O(3) quantum rotors on the honeycomb lattice

Each site of the infinite honeycomb lattice has a unit vector n with 3 components, whose squared angular momentum L² has levels l(l + 1). A site has 3 neighbours.
H = ½ Σ L_i² − ½ Σ_⟨ij⟩ n_i·n_j.
Bound the ground-state energy per site, e.

Bounds are rounded outwards (lower ones down, upper ones up). Gaps come from the printed bounds.

Write the coupling as −¾n·γn, where the matrix γ has 1/3 on bonds. Then −1 ≤ γ ≤ 1, and dropping L² gives e ≥ −3/4. Next give each bond the share |γ_ij| of its ends' kinetic energy. Its ground state is rotation invariant, and there it is |γ_ij| times the pendulum L² − (3/2) cos θ, with cos θ = n_i·n_j, which is tridiagonal on the zonal harmonics C_l, since cos θ C_l = ((l + 1)C_(l+1) + l C_(l−1))/(2l + 1). Its off-diagonal entries are negative, so putting any positive numbers in place of the C_l bounds it by the least ratio of a row's value to its C_l. Successive ratios C_l/C_(l−1) = 0.224, 0.0955, 0.0561, 1, 1, … give at least −0.336. The shares add up to ½ per site, so e ≥ −0.168.

Completing a square gives L_i² ≥ div F_i − F_i² for any tangent field F_i. For a matrix B = b(γ), let F_i be the part of (Bn)_i tangent to the sphere, and s = n_i·(Bn)_i. Then L_i² ≥ 2(B_ii − s) + s² − (Bn)_i², and s² − 2s ≥ −1. What is left of H is a quadratic form in unit vectors, which its extreme eigenvalue bounds, so
e ≥ tr b − 1/2 − ½ max(b² + (3/2)γ),
with the trace taken per site and the maximum over −1 ≤ γ ≤ 1. Closed walks give tr γ² = 3/3² = 1/3, tr γ⁴ = 15/3⁴ and tr γ⁶ = 93/3⁶, while tr γ = tr γ³ = tr γ⁵ = 0.
b = 1.273 − 0.589γ has tr b = 1.273 and b² + (3/2)γ = 1.620529 + 0.000406γ + 0.346921γ² ≤ 1.9679, so e ≥ −0.211.
b = 1.313 − 0.625γ − 0.186γ² has tr b = 1.251 and b² + (3/2)γ = 1.723969 − 0.14125γ − 0.097811γ² + 0.2325γ³ + 0.034596γ⁴ ≤ 1.7521, so e ≥ −0.126.
b = 1.296 − 0.579γ − 0.193γ² − 0.101γ³ has tr b ≈ 1.23167 and b² + (3/2)γ = 1.679616 − 0.000768γ − 0.165015γ² − 0.038298γ³ + 0.154207γ⁴ + 0.038986γ⁵ + 0.010201γ⁶ ≤ 1.6797, so e ≥ −0.109.
The spherical model's b = √(1.5516 − (3/2)γ) has tr b ≥ 1.1834 by Gauss quadrature, so e ≥ −0.093.

From above, independent rotors with |ψ|² = exp(κ cos θ) have ⟨cos θ⟩ = m(κ) = coth κ − 1/κ and energy ¼κm − ¾m². No κ that was tried goes below 0. Let h = (3/2)γn. The Jastrow state |ψ|² = exp(½β Σ n·h) has, by parts, the energy (¼β − ½)⟨n·h⟩. Take β = 0.89. Given the neighbours, n·h has the mean |h|m(β|h|). As m(x)/x falls, |h| ≤ 3/2, and ⟨h²⟩ ≥ 3/4 by Griffiths' inequality, ⟨n·h⟩ ≥ ½m(1.335) ≥ 0.1998, and e ≤ −0.055. If |ψ|² is the distribution of the directions of correlated Gaussian vectors, the bound is only −0.044.

The table collects the lower bounds, by the degree of b. Gaps to −0.055 are relative to the best trial state's |e|, 0.055.
method | e ≥ | gap | seconds
single bonds | −0.168 | 205% | –
degree 1 | −0.211 | 284% | 0.006
degree 2 | −0.126 | 129% | 0.006
degree 3 | −0.109 | 98% | 0.008
degree 5 | −0.096 | 75% | 0.008
degree 8 | −0.094 | 71% | 0.02
square root | −0.093 | 69% | 0.06
So −0.093 ≤ e ≤ −0.055. Second-order perturbation theory gives −(3/2 × 1/4)/6 ≈ −0.063, which isn't excluded. Spin waves give −3/4 + 1.157 ≈ 0.41, above a trial state.

With N components, the coupling scaled as N(N − 1), and the better lower bound's gap relative to the size of the upper bound:
N | factor | e ≥ (bonds) | e ≥ (square root) | e ≤ | state | gap
2 | 1/3 | −0.0571 | −0.0412 | −0.0187 | Jastrow | 120%
5 | 10/3 | −0.550 | −0.258 | −0.181 | Jastrow | 43%
9 | 12 | −1.944 | −0.834 | −0.666 | Gaussian | 25%
16 | 40 | −6.45 | −2.64 | −2.32 | Gaussian | 14%
32 | 496/3 | −26.42 | −10.56 | −9.92 | Gaussian | 6.5%